A donor with three different masses

The masses along x, y and z are 1, 4 and 10. In effective atomic units H = ½p_x² + 0.125p_y² + 0.05p_z² − 1/r. Enclose E, the second level with even parity under x → −x, odd parity under y → −y and odd parity under z → −z, in the 3D continuum.

Bounds are rounded outwards (lower ones down, upper ones up). Gaps and percentages come from the printed numbers.

Lowering every inverse mass to 0.1 leaves a Coulomb level with n = 4, so E ≥ −1/(2·0.1·4²) ≥ −0.3125.

To prove E ≥ ε, show that H − ε has at most one negative eigenvalue. For a share t of the kinetic energy, write H − ε = [t(p² + λ²)/2 − 1/r] + W. The bracket is diagonal in the Sturmians, which are Coulomb functions with the common exponent λ and ⟨1/r⟩ = 1. Its entries are tλn − 1, with n = radial nodes + ℓ + 1, so only the first few are negative. W is a sum of squares ‖Xψ‖². Projecting each Xψ on a few Sturmians can only lower it, and leaves a finite matrix (Bazley–Fox).

Take t = 0.1, λ = 1.95 and ε = −0.1902, so that W = 0.45p_x² + 0.075p_y² + 0.000075. Drop the last term, which is positive. Let c₁ to c₈ be ψ's coefficients on (nℓ, abs(m)) = (3d, 1), (4d, 1), (5d, 1), (5g, 3), (5g, 1), (6d, 1), (6g, 3), (6g, 1). The bracket is nonnegative on all others, and on these it gives
  −0.415c₁² − 0.22c₂² − 0.025c₃² − 0.025c₄² − 0.025c₅² + 0.17c₆² + 0.17c₇² + 0.17c₈².
Projected on n ≤ 5, the term in p_x² adds
  0.3656(c₁ + (2√6/15)c₂ − (√21/21)c₃ − √2 c₄ + (√14/7)c₅ − (√14/35)c₆ − (√5/5)c₇ + (√35/35)c₈)²
  + 0.3510(c₂ − (√21/14)c₆ − (√30/4)c₇ + (√210/28)c₈)².
The term in p_y² adds
  0.1853(c₁ + (17√6/114)c₂ − 0.1149c₃ + (25√2/76)c₄ + 0.5275c₅ − (2√14/133)c₆ + (5√5/76)c₇ + 0.1668c₈)²
  + 0.1963(c₂ + (9√14/119)c₃ − (√3/102)c₄ − (√21/238)c₅ − (4√21/119)c₆ + (5√30/68)c₇ + 0.4567c₈)²
  + 0.1327(c₃ − (√42/108)c₄ − (√6/36)c₅ + (√6/4)c₆ − (√105/54)c₇ − (√15/18)c₈)²
  + 0.08125(c₄ + (√10/10)c₇)²
  + 0.08125(c₅ + (√10/10)c₈)²
  + 0.07313(c₆)²
  + 0.07313(c₇)²
  + 0.07313(c₈)².
The sum has the diagonal 0.136, 0.391, 0.143, 0.828, 0.213, 0.340, 1.02, 0.408. Eliminating c₈ down to c₁ gives the pivots 0.408, 0.893, 0.307, 0.198, 0.536, 0.106, 0.026, −0.414. With only one negative pivot, E ≥ −0.1902.

Now every square is projected on n ≤ N + 1 and ℓ ≤ max ℓ + 1. The upper bound is Rayleigh–Ritz's on n ≤ N, with its own λ, and both are checked in interval arithmetic.
N | max ℓ | functions | λ | t | lower | upper | gap/binding | seconds, given λ
4 | 3 | 2 | 1.9 | 0.099 | −0.186 | −0.106 | 0.56 | 0.04
5 | 4 | 5 | 1.9 | 0.095 | −0.174 | −0.113 | 0.43 | 0.04
7 | 6 | 14 | 1.9 | 0.083 | −0.1503 | −0.1341 | 0.11 | 0.04
9 | 8 | 30 | 1.9 | 0.079 | −0.1439 | −0.1396 | 0.030 | 0.05
12 | 11 | 70 | 1.9 | 0.078 | −0.14210 | −0.14155 | 0.0039 | 0.06
16 | 12 | 154 | 1.9 | 0.078 | −0.141909 | −0.141814 | 6.7e-4 | 0.1
22 | 14 | 336 | 1.9 | 0.078 | −0.141875 | −0.141855 | 1.4e-4 | 0.3
30 | 17 | 672 | 1.9 | 0.078 | −0.1418686 | −0.1418644 | 3.0e-5 | 1
The binding energy obeys 0.1418644 ≤ −E ≤ 0.1418686, and relative gaps use its lower end. The earlier lower bounds fall short of the best upper one by 120% (heaviest mass) and 34% (the worked projection).

At N = 16 and ε = −0.141909, W = 0.461p_x² + 0.086p_y² + 0.011p_z² + 0.001119. Without the term in p_x², the bound is −0.215; without p_y², the bound is −0.224; without p_z², the bound is −0.156.

Keeping only the lowest angular momenta, at N = 16 and the same λ, with t searched afresh:
max ℓ | its weight in ψ at N = 30 (uncertified) | lower | upper
2 | 0.8253 | −0.179 | −0.106
4 | 0.1394 | −0.154 | −0.131
6 | 0.0279 | −0.1447 | −0.1387
8 | 0.0059 | −0.14252 | −0.14105
10 | 0.0013 | −0.14202 | −0.14166

The best Ritz function's moments (uncertified) are ⟨1/r⟩ ≈ 0.284, ⟨x²⟩ ≈ 6.45, ⟨y²⟩ ≈ 9.32, ⟨z²⟩ ≈ 8.01, ⟨p_x²⟩ ≈ 0.0616, ⟨p_y²⟩ ≈ 0.465 and ⟨p_z²⟩ ≈ 1.06.

Other levels, bounded the same way:
sector | level | lower | upper | level − E ≥ | ≤
even in x, even in y, even in z | 1 | −1.50920 | −1.50889 | −1.36734 | −1.36702
even in x, even in y, odd in z | 1 | −0.56261 | −0.56256 | −0.42075 | −0.42069
even in x, odd in y, even in z | 1 | −0.41203 | −0.41198 | −0.27017 | −0.27011
even in x, odd in y, odd in z | 1 | −0.23835 | −0.23833 | −0.09649 | −0.09646

Varying the mass along z:
mass along z | binding at least | at most
3 | 0.08839 | 0.08840
7 | 0.12389 | 0.12390
10 | 0.14186 | 0.14187
14 | 0.16040 | 0.16050